Ground-state bootstrap of two planar rotors with chiral coupling

The angles φⱼ have period 2π, and nⱼ = −i ∂/∂φⱼ has no cut-off. H = n₁² + n₂² + V, with
  V = cos φ₁ + cos φ₂ − 4 cos 2φ₁ + 3 sin(φ₁ − φ₂) − 4 cos 2φ₂.
Bound the ground energy E₀ on both sides.

Bounds, including derived ones, are rounded outwards (lower ones down, upper ones up). Gaps and growth factors come from the printed numbers, and keep two significant digits.

The ground state is invariant under (φ₁, φ₂) → (−φ₂, −φ₁). For an angle θ, write i[H, θ] = 2κm with [θ, m] = i, and V′ = i[m, V]. The stationarity of m sin tθ is the recursion 2κt⟨m cos tθ m⟩ = ⟨V′ sin tθ⟩ − ½κt³⟨cos tθ⟩. For instance, at t = 1:
  θ = 2φ₁: κ = 4, m = 0.5n₁, V′ = −0.5 sin φ₁ + 4 sin 2φ₁ + 1.5 cos(φ₁ − φ₂)
    ⟨m cos θ m⟩ = (8 − ⟨cos φ₁⟩ − 8⟨cos 2φ₁⟩ + 3⟨sin(φ₁ + φ₂)⟩ + ⟨cos 3φ₁⟩ − 8⟨cos 4φ₁⟩ + 3⟨sin(3φ₁ − φ₂)⟩)/32
  θ = φ₁: κ = 1, m = n₁, V′ = −sin φ₁ + 8 sin 2φ₁ + 3 cos(φ₁ − φ₂)
    ⟨m cos θ m⟩ = −0.25 + 1.75⟨cos φ₁⟩ + 0.75⟨sin φ₂⟩ + 0.25⟨cos 2φ₁⟩ − 2⟨cos 3φ₁⟩ + 0.75⟨sin(2φ₁ − φ₂)⟩
  θ = φ₁ − φ₂: κ = 2, m = 0.5n₁ − 0.5n₂, V′ = −0.5 sin φ₁ + 0.5 sin φ₂ + 4 sin 2φ₁ + 3 cos(φ₁ − φ₂) − 4 sin 2φ₂
    ⟨m cos θ m⟩ = (−⟨cos φ₁⟩ − ⟨cos φ₂⟩ + 16⟨cos(φ₁ + φ₂)⟩ − 4⟨cos(φ₁ − φ₂)⟩ + ⟨cos(2φ₁ − φ₂)⟩ + ⟨cos(φ₁ − 2φ₂)⟩ − 8⟨cos(3φ₁ − φ₂)⟩ + 6⟨sin(2φ₁ − 2φ₂)⟩ − 8⟨cos(φ₁ − 3φ₂)⟩)/16

For a real periodic F, H is the local energy ε = (H exp F)/exp F plus a positive form in the operators ∂ⱼ − ∂ⱼF. Take
  F = −0.93 cos φ₁ − 0.93 cos φ₂ + 0.35 cos 2φ₁ − 0.5 sin(φ₁ − φ₂) + 0.35 cos 2φ₂
  ∂₁F = 0.93 sin φ₁ − 0.7 sin 2φ₁ − 0.5 cos(φ₁ − φ₂)
  ∂₂F = 0.93 sin φ₂ + 0.5 cos(φ₁ − φ₂) − 0.7 sin 2φ₂
  ε = −1.6049 + 0.721 cos φ₁ − 0.465 sin φ₁ + 0.721 cos φ₂ + 0.465 sin φ₂ − 2.16755 cos 2φ₁ + 2 sin(φ₁ − φ₂) − 2.16755 cos 2φ₂ − 0.651 cos 3φ₁ + 0.465 sin(2φ₁ − φ₂) + 0.465 sin(φ₁ − 2φ₂) − 0.651 cos 3φ₂ + 0.245 cos 4φ₁ − 0.35 sin(3φ₁ − φ₂) − 0.25 cos(2φ₁ − 2φ₂) − 0.35 sin(φ₁ − 3φ₂) + 0.245 cos 4φ₂
A sum of squares proves ε ≥ −5.89, so E₀ ≥ −5.89.

At level L, an operator O combines products of up to L of V's exponentials, and of up to L − 1 with one nⱼ. Every state has ⟨O†O⟩ ≥ 0, and the ground state is stationary and has ⟨O†[H, O]⟩ ≥ 0 too. The least and greatest ⟨H⟩ that they allow bound E₀, by exactly checked semidefinite duals. The gap is from the lower bound to the best trial energy, relative to the energy gained from V, −E₀ ≈ 5.22.

L | operators | lower, from ⟨O†O⟩ alone | lower | upper | gap | seconds
1 | 13 | −5.73 | −5.57 | none | 0.067 | 0.1
2 | 59 | −5.2259 | −5.22233 | −1.74 | 9.2×10⁻⁵ | 2

Trial states give E₀ ≤ −5.208 (a product state) and E₀ ≤ −5.22185 (all |nⱼ| ≤ 15). With constraints left out at level 2:

restriction | lower | distance from the best trial energy grows by
no exponential multiplies an nⱼ | −5.2295 | ×16
only multiples of one term's angle | −5.2250 | ×6.6
no product of two exponentials | −5.2266 | ×9.9
no new operator uses 2φ₁ or 2φ₂ | −5.271 | ×100
no new operator uses φ₁ − φ₂ | −5.22250 | ×1.4

The constraints bound other means too. The last two columns are uncertified.

mean of | certified at level 2, with ⟨H⟩ ≤ the trial energy | an optimum of ⟨O†O⟩ ≥ 0 at level 1 | product state
sin(φ₁ − φ₂) | [−0.3370, −0.3347] | −0.34 | −0.32
cos φ₁ | [−0.8733, −0.8688] | −0.73 | −0.88
cos 2φ₁ | [0.5965, 0.5985] | 0.63 | 0.60
n₁² | [1.1497, 1.1583] | 0.89 | 1.17
n₁n₂ | [−0.0611, −0.0588] | −0.068 | 0 within 10⁻⁴
cos(φ₁ − φ₂) | [0.7275, 0.7350] | 0.50 | 0.73

O = cos φ₁ − 0.1 sin φ₁ − cos φ₂ − 0.1 sin φ₂ + 0.3 cos 2φ₁ − 0.1 sin 2φ₁ − 0.3 cos 2φ₂ − 0.1 sin 2φ₂ has zero mean, ⟨O[H, O]⟩ ≤ 0.053 and ⟨O²⟩ ≥ 0.014, so E₁ − E₀ ≤ 3.786 (diagonalization gives 1.729). Second-order perturbation theory gives −7.25, which is provably too low. The harmonic approximation min V + ½Σω, with min V ≈ −10.514 and ω ≈ 5.67, 6.01, gives −4.674, which is provably too high.